Critical couplings of the well r²e^(−r) + 12e^(−4r), from Birman–Schwinger traces

In the continuum in three dimensions, H = −∇² − g v(r) (ħ = 1, mass ½), with v(r) = r²e^(−r) + 12e^(−4r). Bound states with ℓ = 0 appear at couplings g₁ < g₂ < …. Bound the first two from the sums Tₙ = Σⱼ gⱼ⁻ⁿ, then repeat for v multiplied by e^(−r) and for v multiplied by r.

Bounds are rounded outwards (lower ones down, upper ones up). Percentages come from the printed numbers.

At zero energy the reduced radial function obeys f″ = −g v f. Starting from f(∞) = 1, it is regular when the Jost function D(g) = f(0) vanishes. In f = Σ(−g)ⁿfₙ, with f₀ = 1, each fₙ₊₁ is v fₙ integrated twice from infinity. With D = Σ(−g)ⁿdₙ:

v f₀ = r²e^(−r) + 12e^(−4r)
f₁ = (6 + 4r + r²)e^(−r) + 3e^(−4r)/4
d₁ = 6 + 3/4 = 27/4 = 6.75
v f₁ = (6r² + 4r³ + r⁴)e^(−2r) + (72 + 48r + 51r²/4)e^(−5r) + 9e^(−8r)
f₂ = (57/8 + 21r/2 + 27r²/4 + 2r³ + r⁴/4)e^(−2r) + (4713/1250 + 291r/125 + 51r²/100)e^(−5r) + 9e^(−8r)/64
d₂ = 57/8 + 4713/1250 + 9/64 = 441441/40000 ≈ 11.03603
d₃ ≈ 8.203479, d₄ ≈ 3.477818, d₅ ≈ 0.9508487

Decimals are shown rounded, and later steps use unrounded values. D is the determinant Π(1 − g/gⱼ) of a positive kernel, so T₁ = d₁, T₂ = d₁T₁ − 2d₂, and so on by Newton's identities:

T₂ = 729/16 − 441441/20000 = 469809/20000 = 23.49045
T₃ = 12684843/80000 − 11918907/160000 + 956853803/38880000 = 42253931/388800 ≈ 108.6778
T₄ ≈ 733.5752 − 259.2412 + 55.37348 − 13.91127 ≈ 515.7962
T₅ ≈ 2456.236

Positivity means Tₙ^(−1/n) < g₁ < Tₙ₋₁/Tₙ. By Bonferroni's inequalities, the first zero of D cut off at order n is a lower bound for odd n and an upper one for even n. A validated node count gives 0.20987236 < g₁ < 0.20987237, and brackets give each printed bound's relative error, from the middle of that interval.

n | Tₙ^(−1/n) | Tₙ₋₁/Tₙ | zero at order n
1 | 0.148 (29%) | none | 0.148 (29%)
2 | 0.2063 (1.7%) | 0.288 (37%) | 0.252 (20%)
3 | 0.20954 (0.16%) | 0.2162 (3.0%) | 0.2078 (0.99%)
4 | 0.209836 (0.017%) | 0.21070 (0.39%) | 0.21000 (0.061%)
5 | 0.2098678 (0.0022%) | 0.21000 (0.061%) | 0.2098674 (0.0024%)

Four traces also define a 2×2 Ritz problem, (T₁ − gT₂)(T₃ − gT₄) = (T₂ − gT₃)², or g² − 3.040847g + 0.5951616 = 0. Its roots G₁ ≈ 0.210261 and G₂ ≈ 2.8306 give g₁ ≤ 0.21027, 2.1 times closer than T₃/T₄, and g₂ ≤ 2.84. Taking G₂⁻⁴ ≈ 0.0156 out of T₄ raises that trace's bound from 0.2098362 to g₁ ≥ 0.2098378, which removes 4.4% of its error. Taking G₁⁻² ≈ 22.619 out of T₂ gives g₂ ≥ 1.07, which is 19% below the node count's g₂ ≈ 1.3144.

For v multiplied by e^(−r):
v f₀ = r²e^(−2r) + 12e^(−5r)
f₁ = (3/8 + r/2 + r²/4)e^(−2r) + 12e^(−5r)/25
d₁ = 3/8 + 12/25 = 171/200 = 0.855
v f₁ = (3r²/8 + r³/2 + r⁴/4)e^(−4r) + (9/2 + 6r + 87r²/25)e^(−7r) + 144e^(−10r)/25
f₂ = (57/2048 + 21r/256 + 27r²/256 + r³/16 + r⁴/64)e^(−4r) + (16269/120050 + 1398r/8575 + 87r²/1225)e^(−7r) + 36e^(−10r)/625
d₂ = 57/2048 + 16269/120050 + 36/625 ≈ 0.2209506
d₃ ≈ 0.02628844, d₄ ≈ 0.001778359
T₂ = 29241/40000 − 679042953/1536640000 ≈ 0.2891239
T₃ ≈ 0.2472009 − 0.1889127 + 0.07886531 ≈ 0.1371535
T₄ ≈ 0.117266234 − 0.063882082 + 0.022476615 − 0.007113436 ≈ 0.06874733
Then g² − 17.95041g + 31.60613 = 0, so 1.9530 ≤ g₁ ≤ 1.979 and, from T₂, 5.44 ≤ g₂ ≤ 15.98.

For v multiplied by r:
v f₀ = r³e^(−r) + 12r e^(−4r)
f₁ = (24 + 18r + 6r² + r³)e^(−r) + (3/8 + 3r/4)e^(−4r)
d₁ = 24 + 3/8 = 195/8 = 24.375
v f₁ = (24r³ + 18r⁴ + 6r⁵ + r⁶)e^(−2r) + (288r + 216r² + 579r³/8 + 51r⁴/4)e^(−5r) + (9r/2 + 9r²)e^(−8r)
f₂ = (1683/16 + 171r + 1053r²/8 + 123r³/2 + 141r⁴/8 + 3r⁵ + r⁶/4)e^(−2r) + (22923/3125 + 261351r/12500 + 32121r²/2500 + 3711r³/1000 + 51r⁴/100)e^(−5r) + (63/2048 + 9r/64 + 9r²/64)e^(−8r)
d₂ = 1683/16 + 22923/3125 + 63/2048 = 720343179/6400000 ≈ 112.5536
d₃ ≈ 218.0678, d₄ ≈ 233.0173
T₂ = 38025/64 − 720343179/3200000 ≈ 369.0334
T₃ ≈ 8995.189 − 2743.495 + 654.2035 ≈ 6905.898
T₄ ≈ 168331.25 − 41536.04 + 5315.40 − 932.07 ≈ 131178.5
Then g² − 0.9040597g + 0.04478103 = 0, so 0.0525455 ≤ g₁ ≤ 0.052593 and, from T₂, 0.365 ≤ g₂ ≤ 0.852.

In these two cases node counts give g₁ ≈ 1.9567 and 0.0525486, and g₂ ≈ 6.6271 and 0.41998, so g₂/g₁ goes from 6.26 to 3.39 and 7.99. Bargmann's 1/T₁ now falls short of g₁ by 40% and 22%, and T₂^(−1/2) by 5.0% and 0.94%.